Frustrating spins 5/2 on an edge-capped square

All 5 sites have spin s = 5/2. H = Σ J Sᵢ·Sⱼ over 6 bonds:
J = 1 on 1–4, 1–5, 2–3, 2–5
J = x on 1–2, 3–4
As x rises from 0, bound the first point x* at which the ground state's total spin changes.

Bounds are rounded outwards (lower ones down, upper ones up), and the intercepts and slopes of the states' lines are rounded up. Percentages come from the printed bounds.

Write H = A + xB. For x ≤ 0, Lieb–Mattis applies to the sublattices {1,2} and {3,4,5}, of spins 2×5/2 = 5 and 3×5/2 = 15/2, so S = 5/2. Let E be the lowest energy with S = 5/2, and F that of the other 12 sectors. Certified diagonalization (<0.1 s) gives, at x = 0:
S | multiplets | energy ≥ | slope ⟨B⟩ ≤
1/2 | 45 | −26.427 | 0.062
3/2 | 84 | −28.001 | 4.725
5/2 | 111 | −29.487 | 10.879
7/2 | 120 | −27.179 | 11.202
9/2 | 115 | −24.234 | 11.472
11/2 | 100 | −20.646 | 11.712
The 7 sectors left out have energy ≥ −16.399.

Split B into solvable pieces:
  S₁·S₂ ≥ −(5/2)×(5/2 + 1) = −8.75
  S₃·S₄ ≥ −(5/2)×(5/2 + 1) = −8.75
So B ≥ −8.75 − 8.75 = −17.5. By Weyl, F ≥ −28.001 − 17.5x while E's state at x = 0 gives E ≤ −29.486 + 10.879x, so x* ≥ 1.485/28.379 ≥ 0.0523.

E and F are concave, so they lie above their chords and below their states' lines ⟨A⟩ + x⟨B⟩. The spin holds while one of E's lines is under F's chords, and has changed once one of F's lines is under E's chords. A coarse scan first finds the spin changed at x = 0.5, so start there.
x = 0.5: E ≥ −26.615 with line −24.32 − 4.588x, and F ≥ −27.934 (S = 1/2) with line −24.507 − 6.851x.
  −29.486 + 10.879x minus F's chord is −1.485 at 0 and 3.8875 at 0.5, so x* ≥ 0.5×1.485/5.3725 ≥ 0.13.
  −24.507 − 6.851x minus E's chord is 4.98 at 0 and −1.3175 at 0.5, so x* ≤ 0.5×4.98/6.2975 ≤ 0.40.
x = 0.3: E ≥ −26.738 with line −28.477 + 5.801x, and F ≥ −27.158 (S = 3/2) with line −27.141 − 0.054x.
  −29.486 + 10.879x minus F's chord is −1.485 at 0 and 0.9357 at 0.3, so x* ≥ 0.3×1.485/2.4207 ≥ 0.184.
  −27.141 − 0.054x minus E's chord is 2.346 at 0 and −0.4192 at 0.3, so x* ≤ 0.3×2.346/2.7652 ≤ 0.255.
x = 0.2: E ≥ −27.482 with line −29.226 + 8.726x, and F ≥ −27.273 (S = 3/2) with line −27.713 + 2.207x.
  [0, 0.2] is safe: at worst, at 0.2, −27.480 < −27.273.
  −29.226 + 8.726x minus F's chord is −0.2078 at 0.2 and 0.5498 at 0.3, so x* ≥ 0.2 + 0.1×0.2078/0.7576 ≥ 0.227.
  −27.713 + 2.207x minus E's chord is 0.2104 at 0.2 and −0.3129 at 0.3, so x* ≤ 0.2 + 0.1×0.2104/0.5233 ≤ 0.241.
x = 0.25: E ≥ −27.0728 with line −28.9549 + 7.5289x, and F ≥ −27.1868 (S = 3/2) with line −27.4802 + 1.1739x.
  −28.9549 + 7.5289x minus F's chord is −0.17612 at 0.2 and 0.114125 at 0.25, so x* ≥ 0.2 + 0.05×0.17612/0.290245 ≥ 0.2303.
  −27.4802 + 1.1739x minus E's chord is 0.23658 at 0.2 and −0.113925 at 0.25, so x* ≤ 0.2 + 0.05×0.23658/0.350505 ≤ 0.2338.
x = 0.232: E ≥ −27.2128 with line −29.0715 + 8.0123x, and F ≥ −27.2115 (S = 3/2) with line −27.5753 + 1.5683x.
  [0.2, 0.232] is safe: at worst, at 0.232, −27.2126 < −27.2115.
  −29.0715 + 8.0123x minus F's chord is −0.0011464 at 0.232 and 0.118375 at 0.25, so x* ≥ 0.232 + 0.018×0.0011464/0.1195214 ≥ 0.2321.
  −27.5753 + 1.5683x minus E's chord is 0.0013456 at 0.232 and −0.110425 at 0.25, so x* ≤ 0.232 + 0.018×0.0013456/0.1117706 ≤ 0.2323.

So 0.2321 ≤ x* ≤ 0.2323. The width is 0.086% of the lower end, and Weyl's bound reached 23% of that end. To first order in x, S = 3/2 would cross at (−28.001 + 29.487)/(10.879 − 4.725) ≈ 0.241. Classical spins start to cant near 0.191. Further diagonalization finds a ground state with S = 3/2 at x = 0.233; S = 1/2 at x = 0.5 and 1; S = 3/2 at x = 1.5 and 2; S = 5/2 at x = 3, 5 and 10.